Weighted Anderson clusters for the spin-(½, ½, 1, 3/2) Heisenberg ladder with columnar dimerization

Each cell n ∈ ℤ has spins aₙ, bₙ, cₙ and dₙ of lengths ½, ½, 1 and 3/2 (ħ = 1), and

H = Σₙ [aₙ·cₙ + bₙ·dₙ + 0.5 (cₙ·aₙ₊₁ + dₙ·bₙ₊₁) − aₙ·bₙ − cₙ·dₙ].

Bound the ground-state energy per cell, e, by sharing each coupling among its copies in a finite cluster, equally and then optimally.

Gaps and percentage ranges come from the printed, rounded bounds, and the ranges are rounded outwards (lower ends down, upper ends up).

If the translates of K add up to H, then e is at least K's lowest level. All bounds are verified and rounded outwards. On the consecutive sites c₁, d₁, a₂, b₂, c₂, d₂ (written c₁…d₂), equal shares give

K = a₂·c₂ + b₂·d₂ + (1/2) (c₁·a₂ + d₁·b₂) − a₂·b₂ − (1/2) (c₁·d₁ + c₂·d₂).

The lowest sectors of K begin at −3.336 for total spin 1 (25 multiplets), −3.610 for 2 (29), −3.925 for 3 (23) and −4.261 for 4 (13). So e ≥ −4.261.

The lowest multiplet has ⟨c₁·d₁⟩ = 1.48 and ⟨c₂·d₂⟩ = 1.39. To first order, moving part of a negative coupling to a copy with a lower mean raises the level. Optimizing and rounding gives

K = a₂·c₂ + b₂·d₂ + 0.5 c₁·a₂ + 0.5 d₁·b₂ − a₂·b₂ − c₂·d₂.

The lowest sectors of K begin at −3.640 for total spin 1, −3.859 for 2, −4.054 for 3 and −4.234 for 4. So e ≥ −4.234. This cluster's −4.233 in the table below uses the shares before rounding.

Matrix-product states of bond dimension χ give e ≤ −3.893 (χ = 2), −4.160 (χ = 4) and −4.173 (χ = 8 to 48). For 8 of the 16 clusters tried, picked by their results, the table has the lower bound with equal shares, that level's total spin, and the bound with optimized shares. A gap is the distance to −4.173 as a fraction of |e| ≈ 4.173.

cluster | spins | states | equal shares | total spin | gap | optimized | gap | time
a₁…b₂ | 6 | 192 | −4.612 | ½ | 11% | −4.598 | 10% | 0.03 s
b₁…c₂ | 6 | 288 | −4.495 | 2 | 7.7% | −4.495 | 7.7% | 0.01 s
d₁…a₃ | 6 | 384 | −4.344 | 5/2 | 4.1% | −4.344 | 4.1% | 0.01 s
c₁…d₂ | 6 | 576 | −4.261 | 4 | 2.1% | −4.233 | 1.4% | 0.04 s
b₁…d₂ | 7 | 1152 | −4.278 | 7/2 | 2.5% | −4.231 | 1.4% | 0.08 s
a₁…d₂ | 8 | 2304 | −4.277 | 3 | 2.5% | −4.215 | 1.0% | 0.1 s
a₁…a₃ | 9 | 4608 | −4.302 | 5/2 | 3.1% | −4.215 | 1.0% | 0.2 s
d₁…a₄ | 10 | 18432 | −4.255 | 4 | 2.0% | −4.209 | 0.86% | 1 s

So −4.209 ≤ e ≤ −4.173. The lower bound comes from the row d₁…a₄, whose shares are listed below. Optimized, c₁…d₂ already beats the −4.255 of ten spins with equal shares. The cluster a₁…b₂, which cuts c₀·a₁, d₀·b₁ on the left and a₂·c₂, b₂·d₂ on the right, leaves an optimized gap of 0.425, which is 7.1 times the 0.060 of c₁…d₂, which cuts a₁·c₁, b₁·d₁ on the left and c₂·a₃, d₂·b₃ on the right. On a₁…d₂ optimizing gains 0.062. With the rest kept equal, reweighting aₙ·cₙ and bₙ·dₙ alone recovers 65% of the unrounded gain; aₙ·bₙ and cₙ·dₙ alone, 34% (separate gains need not add up).

On d₁…a₄, the rounded shares below, listed from left to right, prove e ≥ −4.209. At the optimum, some state of the lowest level gives all copies of a term one mean. The means are uncertified.

term | copies' means at equal shares | new shares | common mean at the optimum | trial state
aₙ·cₙ | −0.84, −0.77 | 0.24, 0.76 | −0.782 | −0.783
bₙ·dₙ | −1.08, −1.10 | 0.31, 0.69 | −1.078 | −1.085
cₙ·aₙ₊₁ | −0.51, −0.77 | 0.48, 0.02 | −0.585 | −0.529
dₙ·bₙ₊₁ | −0.83, −0.75 | 0.11, 0.39 | −0.811 | −0.778
aₙ·bₙ | 0.22, 0.22 | 0.13, −1.13 | 0.218 | 0.223
cₙ·dₙ | 1.42, 1.42 | −0.49, −0.51 | 1.433 | 1.429

The classical energy is −3.625, so fluctuations deepen it by 15.1 to 16.2%. Linear spin-wave theory gives −4.1240, above [−4.209, −4.173].

With coupling J on aₙ·bₙ and cₙ·dₙ, the cluster c₁…d₂ has these rounded best shares. The upper bounds use χ ≤ 16.

J | equal-share bound | shares of cₙ·dₙ | e ≥ | e ≤
−0.25 | −3.079 | 0.05, −0.3 | −3.050 | −2.99599
−0.5 | −3.460 | 0.05, −0.55 | −3.428 | −3.369
−1.5 | −5.092 | 0, −1.5 | −5.069 | −5.011
−2 | −5.937 | 0, −2 | −5.918 | −5.863